A sum of squares for the cluster model in a field on a graph of five sites and seven bonds

Each site has a spin ½ with Pauli matrices X, Y, Z, and a string is a product of these. Enclose the lowest eigenvalue E₀ of
  (a) H = −X₁Z₂Z₃Z₄ − Z₁X₂Z₃Z₄ − Z₁Z₂X₃Z₄ − 4Z₁Z₂Z₃X₄Z₅ − Z₄X₅ − 3Y₁ − 3Y₂ − 3Y₃ − 3Y₄ − Y₅
  (b) H = −4X₁Z₂Z₃Z₄ − 2Z₁X₂Z₃Z₄ − 4Z₁Z₂X₃Z₄ − 2Z₁Z₂Z₃X₄Z₅ − 4Z₄X₅ − 3Y₁ − Y₂ − 3Y₃ − 3Y₄ − 2Y₅

Bounds are rounded outwards (lower ones down, upper ones up). Unless stated otherwise, percentages come from the rounded numbers as printed.

(a) Giving each term its own lowest eigenvalue, E₀ ≥ −21. The aim is to write the energy as a constant plus squares A†A, whose means cannot be negative. H is unchanged by the site permutations (1 2 3) and (1 2). Average the ground state over the group that these generate, and write ≃ between operators that then have equal means. Then H ≃ −3Z₁Z₂X₃Z₄ − 4Z₁Z₂Z₃X₄Z₅ − Z₄X₅ − 9Y₁ − 3Y₄ − Y₅. In A†A, two strings with real coefficients leave a cross term only if they commute, and a relative factor i reverses that. Take
  A₁ = 3 − 2Y₅ − 2Y₁Y₄Z₅
    A₁² = 17 − 12Y₅ − 12Y₁Y₄Z₅
  A₂ = 2Z₅ − iZ₄Y₅ − 2Y₂Y₄Z₅
    A₂†A₂ = 9 − 4Z₄X₅ − 8Y₂Y₄ ≃ 9 − 4Z₄X₅ − 8Y₁Y₄
  A₃ = 8 − 2X₁Z₂Z₃Z₄ − 3Z₁Z₂Z₃X₄Z₅ − 6Y₁ − 2Y₄
    A₃² = 117 − 32X₁Z₂Z₃Z₄ − 48Z₁Z₂Z₃X₄Z₅ − 96Y₁ − 32Y₄ + 12Y₁Y₄Z₅ + 24Y₁Y₄ ≃ 117 − 32Z₁Z₂X₃Z₄ − 48Z₁Z₂Z₃X₄Z₅ − 96Y₁ − 32Y₄ + 12Y₁Y₄Z₅ + 24Y₁Y₄
Let W = A₁² + 3A₂†A₂ + A₃², and compare it with the energy term by term:
operator | coefficient in W | in 12H
Z₁Z₂X₃Z₄ | −32 | −36
Z₁Z₂Z₃X₄Z₅ | −48 | −48
Z₄X₅ | 3·(−4) = −12 | −12
Y₁ | −96 | −108
Y₄ | −32 | −36
Y₅ | −12 | −12
Y₁Y₄Z₅ | −12 + 12 = 0 | 0
Y₁Y₄ | 3·(−8) + 24 = 0 | 0
1 | 17 + 3·9 + 117 = 161 | 0
So 12H ≃ W − 161 − 4Z₁Z₂X₃Z₄ − 12Y₁ − 4Y₄. As ⟨W⟩ ≥ 0 and no string's mean exceeds 1 in size, E₀ ≥ (−161 − 4 − 12 − 4)/12 = −181/12 ≥ −15.0834.

For an upper bound, start from the state with Y₁ = Y₂ = Y₃ = Y₄ = Y₅ = 1. With c = cos θ and s = sin θ, U = exp(iθG/2) has U†PU = cP + i·sPG if P anticommutes with G. Apply U in turn for
  G = Z₁Z₂X₃X₄Z₅, c₁ = 24/25, s₁ = −7/25
  G = X₁X₂Z₃Z₄, c₂ = 40/41, s₂ = −9/41
Only products of the fixed strings have nonzero means in the starting state, so ⟨X₁Z₂Z₃Z₄⟩ = ⟨Z₁X₂Z₃Z₄⟩ = ⟨Z₁Z₂X₃Z₄⟩ = −c₁s₂ = 216/1025, ⟨Z₁Z₂Z₃X₄Z₅⟩ = −s₁c₂ = 56/205, ⟨Z₄X₅⟩ = 0, ⟨Y₁⟩ = ⟨Y₂⟩ = ⟨Y₃⟩ = ⟨Y₄⟩ = c₁c₂ = 192/205, ⟨Y₅⟩ = c₁ = 24/25. This gives ⟨H⟩ = −216/1025 − 216/1025 − 216/1025 − 4·(56/205) − 3·(192/205) − 3·(192/205) − 3·(192/205) − 3·(192/205) − 24/25 ≤ −13.9239.

Hence −15.0834 ≤ E₀ ≤ −13.9239, a gap of 8.3% of the trial energy's depth below the spectrum's mean (at 0). Numerically (uncertified) E₀ ≈ −14.4647, so the lower bound has 53% of the slack. Of the unrounded lower bound's slack in the ground state, in shares rounded to add up, the squares in turn hold 8%, 7%, 27%, and the leftover terms 58%.

(b) Term by term, E₀ ≥ −28. H is unchanged by the site permutation (1 3). Average the ground state over the group that this generates, and write ≃ between operators that then have equal means. Then H ≃ −8Z₁Z₂X₃Z₄ − 2Z₁X₂Z₃Z₄ − 2Z₁Z₂Z₃X₄Z₅ − 4Z₄X₅ − 6Y₁ − Y₂ − 3Y₄ − 2Y₅. Take
  A₁ = 4 − Y₅ + 4Z₅ − 3iZ₄Y₅ − Y₂Y₄Z₅ − 4Y₃Y₄Z₅
    A₁†A₁ = 59 − 8Y₅ + 32Z₅ − 8Y₂Y₄Z₅ − 32Y₃Y₄Z₅ − 24Z₄X₅ − 8Y₂Y₄ − 32Y₃Y₄ + 8Y₂Y₃ ≃ 59 − 8Y₅ + 32Z₅ − 8Y₂Y₄Z₅ − 32Y₁Y₄Z₅ − 24Z₄X₅ − 8Y₂Y₄ − 32Y₁Y₄ + 8Y₁Y₂
  A₂ = 2 − 15Z₁Z₂Z₃X₄Z₅ + 2Y₂Y₄Z₅ + 8Y₃Y₄Z₅ − 6iZ₁Z₂X₃X₄Z₅ − iZ₁X₂Z₃X₄Z₅ + 3iZ₁Z₂Z₃Z₄Z₅
    A₂†A₂ = 343 − 60Z₁Z₂Z₃X₄Z₅ + 8Y₂Y₄Z₅ + 32Y₃Y₄Z₅ − 60Z₁X₂Z₃Z₄ − 240Z₁Z₂X₃Z₄ − 180Y₃ − 30Y₂ − 90Y₄ + 44Y₂Y₃ + 36Y₃Y₄ + 6Y₂Y₄ ≃ 343 − 60Z₁Z₂Z₃X₄Z₅ + 8Y₂Y₄Z₅ + 32Y₁Y₄Z₅ − 60Z₁X₂Z₃Z₄ − 240Z₁Z₂X₃Z₄ − 180Y₁ − 30Y₂ − 90Y₄ + 44Y₁Y₂ + 36Y₁Y₄ + 6Y₂Y₄
  A₃ = 8 − 6Z₄X₅ − 3Y₅ − 2Z₅
    A₃² = 113 − 96Z₄X₅ − 48Y₅ − 32Z₅
Let W = A₁†A₁ + A₂†A₂ + A₃²:
operator | in W | in 30H
Z₁Z₂X₃Z₄ | −240 | −240
Z₁X₂Z₃Z₄ | −60 | −60
Z₁Z₂Z₃X₄Z₅ | −60 | −60
Z₄X₅ | −24 − 96 = −120 | −120
Y₁ | −180 | −180
Y₂ | −30 | −30
Y₄ | −90 | −90
Y₅ | −8 − 48 = −56 | −60
Z₅ | 32 − 32 = 0 | 0
Y₂Y₄Z₅ | −8 + 8 = 0 | 0
Y₁Y₄Z₅ | −32 + 32 = 0 | 0
Y₂Y₄ | −8 + 6 = −2 | 0
Y₁Y₄ | −32 + 36 = 4 | 0
Y₁Y₂ | 8 + 44 = 52 | 0
1 | 59 + 343 + 113 = 515 | 0
So 30H ≃ W − 515 − 4Y₅ + 2Y₂Y₄ − 4Y₁Y₄ − 52Y₁Y₂. Thus E₀ ≥ (−515 − 4 − 2 − 4 − 52)/30 = −577/30 ≥ −19.2334.

For an upper bound, start from the state with Z₁Z₂X₃Z₄ = Z₁X₂Z₃Z₄ = X₁Z₂Z₃Z₄ = Z₄X₅ = Z₁Z₂Z₃X₄Z₅ = 1. Apply U in turn for
  G = Z₁Z₂Z₃Z₄, c₁ = 15/17, s₁ = −8/17
  G = Z₄Z₅, c₂ = 24/25, s₂ = −7/25
  G = X₄X₅, c₃ = 40/41, s₃ = 9/41
Then ⟨X₁Z₂Z₃Z₄⟩ = ⟨Z₁X₂Z₃Z₄⟩ = ⟨Z₁Z₂X₃Z₄⟩ = c₁c₃ = 600/697, ⟨Z₁Z₂Z₃X₄Z₅⟩ = c₁c₂c₃ = 576/697, ⟨Z₄X₅⟩ = c₂c₃ = 192/205, ⟨Y₁⟩ = ⟨Y₂⟩ = ⟨Y₃⟩ = −s₁ = 8/17, ⟨Y₄⟩ = c₂s₃ = 216/1025, ⟨Y₅⟩ = −s₂c₃ = 56/205. This gives ⟨H⟩ = −4·(600/697) − 2·(600/697) − 4·(600/697) − 2·(576/697) − 4·(192/205) − 3·(8/17) − 8/17 − 3·(8/17) − 3·(216/1025) − 2·(56/205) ≤ −18.4801.

Hence −19.2334 ≤ E₀ ≤ −18.4801, a gap of 4.1% of the trial energy's depth below the spectrum's mean (at 0). Numerically E₀ ≈ −18.8121, so the lower bound has 56% of the slack. The squares hold 8%, 19%, 15%, and the leftover terms 58%.